Thermal correlation of the spin-½ Ising antiferromagnet in a tilted field on the square lattice at T = 5

The infinite square lattice has a site at each integer (x,y). Bonds join sites that differ by (1,0) or (0,1). Each site has Pauli matrices X, Y, Z, and H is the sum of ZᵢZⱼ over bonds and −2 Xᵢ − 2 Zᵢ over sites. Bound ⟨Z₁Z₂⟩, where spin 1 is on the site at (0,0) and spin 2 is on the site at (1,0), in any equilibrium state at temperature T = 5 that has all of H's symmetries.

Bounds are rounded outwards (lower ones down, upper ones up), unless marked "about". Gaps come from the printed numbers.

In equilibrium no local operator a can lower the free energy, which gives the energy–entropy balance ⟨a†[H,a]⟩/T ≥ ⟨a†a⟩ ln(⟨a†a⟩/⟨aa†⟩). The right side is convex, and so at least its tangent (1 + t)⟨a†a⟩ − c⟨aa†⟩ whenever c ≥ eᵗ.

Number the nearby sites 3 = (−1,0), 4 = (0,1), 5 = (0,−1), 6 = (2,0), 7 = (1,1), 8 = (1,−1). Then [H, X₁] = 2iY₁Z₂ + 2iY₁Z₃ + 2iY₁Z₄ + 2iY₁Z₅ − 4iY₁ and [H, Z₁] = 4iY₁, and so on. Symmetry, with complex conjugation, reduces the averages needed below to m₁ = ⟨Z₁Z₂⟩, m₂ = ⟨X₁⟩, m₃ = ⟨X₁Z₂⟩, m₄ = ⟨Z₁⟩, m₅ = ⟨Z₁Z₂Z₃⟩, m₆ = ⟨Z₁Z₂Z₄⟩, m₇ = ⟨Z₂Z₃⟩ and m₈ = ⟨Z₂Z₄⟩. Each inequality is scaled to whole numbers.

For a lower bound:
a = X₂ + iY₂ + Z₂ + iZ₁Y₂ has ⟨a†a⟩ = 4 − 2m₁ + 2m₂ + 2m₃, ⟨aa†⟩ = 4 + 2m₁ − 2m₂ − 2m₃ + 4m₄ and ⟨a†[H,a]⟩ = 4 − 16m₁ + 12m₂ + 16m₃ + 20m₄ − 4m₅ − 8m₆ + 4m₇ + 8m₈, and with t = 1, c = 11/4 gives 38 + 63m₁ − 71m₂ − 63m₃ + 150m₄ − 8m₅ − 16m₆ + 8m₇ + 16m₈ ≥ 0.
a = X₂ + iY₂ + Z₁X₂ + iZ₁Y₂ has ⟨a†a⟩ = 4 − 4m₁, ⟨aa†⟩ = 4 + 4m₁ + 8m₄ and ⟨a†[H,a]⟩ = −8 − 16m₁ + 16m₂ + 24m₄ − 8m₅ − 16m₆ + 8m₇ + 16m₈, and with t = 1, c = 11/4 gives 7 + 79m₁ + 16m₂ + 134m₄ − 8m₅ − 16m₆ + 8m₇ + 16m₈ ≥ 0.
a = X₁X₂ + iX₁Y₂ + iY₁X₂ − Y₁Y₂ has ⟨a†a⟩ = 4 + 4m₁ − 8m₄, ⟨aa†⟩ = 4 + 4m₁ + 8m₄ and ⟨a†[H,a]⟩ = −32 − 80m₁ + 16m₂ − 16m₃ + 112m₄ + 16m₅ + 32m₆ − 16m₇ − 32m₈, and with t = −3/2, c = 1/4 gives −17 − 65m₁ + 16m₂ − 16m₃ + 102m₄ + 16m₅ + 32m₆ − 16m₇ − 32m₈ ≥ 0.
a = X₂ − iY₂ − Z₁X₂ + iZ₁Y₂ has ⟨a†a⟩ = 4 − 4m₁, ⟨aa†⟩ = 4 + 4m₁ − 8m₄ and ⟨a†[H,a]⟩ = 24 − 48m₁ + 16m₂ − 24m₄ + 8m₅ + 16m₆ + 8m₇ + 16m₈, and with t = 2, c = 15/2 gives 57 + 81m₁ + 8m₂ − 162m₄ + 4m₅ + 8m₆ + 4m₇ + 8m₈ ≥ 0.
Stationarity, ⟨[H, Y₂]⟩ = 0, gives −m₂ + 2m₃ + m₄ = 0.
Added with weights 7, 25, 8, 34, 283, these make 2243 + 4650m₁ + 20m₂ − 3m₃ − 9m₄ + 8m₅ + 16m₆ + 264m₇ + 528m₈ ≥ 0. As no m exceeds 1 in size, m₁ ≥ −3091/4650, about −0.665.

For an upper bound:
a = X₂ + Z₂ has ⟨a†a⟩ = 2, ⟨aa†⟩ = 2 and ⟨a†[H,a]⟩ = −8m₁ + 8m₃, and with t = 0, c = 1 gives −m₁ + m₃ ≥ 0.
a = −iY₂ − Z₂ has ⟨a†a⟩ = 2 + 2m₂, ⟨aa†⟩ = 2 − 2m₂ and ⟨a†[H,a]⟩ = 8 − 8m₁ + 8m₂ + 4m₄, and with t = 1, c = 11/4 gives 31 − 16m₁ − 79m₂ + 8m₄ ≥ 0.
a = X₂ + iY₂ − Z₂ has ⟨a†a⟩ = 3 − 2m₂ − 2m₄, ⟨aa†⟩ = 3 + 2m₂ + 2m₄ and ⟨a†[H,a]⟩ = −16 − 16m₁ + 12m₂ − 8m₃ + 28m₄, and with t = −1, c = 3/8 gives −83 − 128m₁ + 126m₂ − 64m₃ + 254m₄ ≥ 0.
Stationarity, ⟨[H, Y₂]⟩ = 0, gives m₂ − 2m₃ − m₄ = 0.
Added with weights 1939, 16, 3, 875, these make 247 − 2579m₁ − 11m₂ − 3m₃ + 15m₄ ≥ 0. As no m exceeds 1 in size, m₁ ≤ 276/2579, about 0.107.

Imposing this for every a on k connected sites, at 12 equally spaced t up to ±1.375, with stationarity and positive density matrices on k + 1 sites, is a semidefinite program. Gaps are relative to the size of the last interval's midpoint, −0.184.
k | shapes of k sites | unknown averages | m₁ ≥ | m₁ ≤ | gap | time
1 | 1 | 6 | −0.978 | 0.050 | 559% | 0.08 s
2 | 1 | 34 | −0.460 | −0.021 | 239% | 0.2 s
3 | 2 | 226 | −0.318 | −0.049 | 146% | 7 s

At k = 3, the range is [−0.786, 0.893] without the balance inequalities, [−0.655, −0.033] with only the negative t, [−0.322, −0.041] with only the positive t, and [−0.327, −0.043] with four t up to ±1.125. Leaving out stationarity gives [−0.347, −0.034]. At other temperatures, with the t spaced to suit, it is [−0.053, −0.035] at T = 20, [−0.125, −0.048] at T = 10, [−0.546, −0.039] at T = 5/2 and [−0.623, −0.027] at T = 5/4.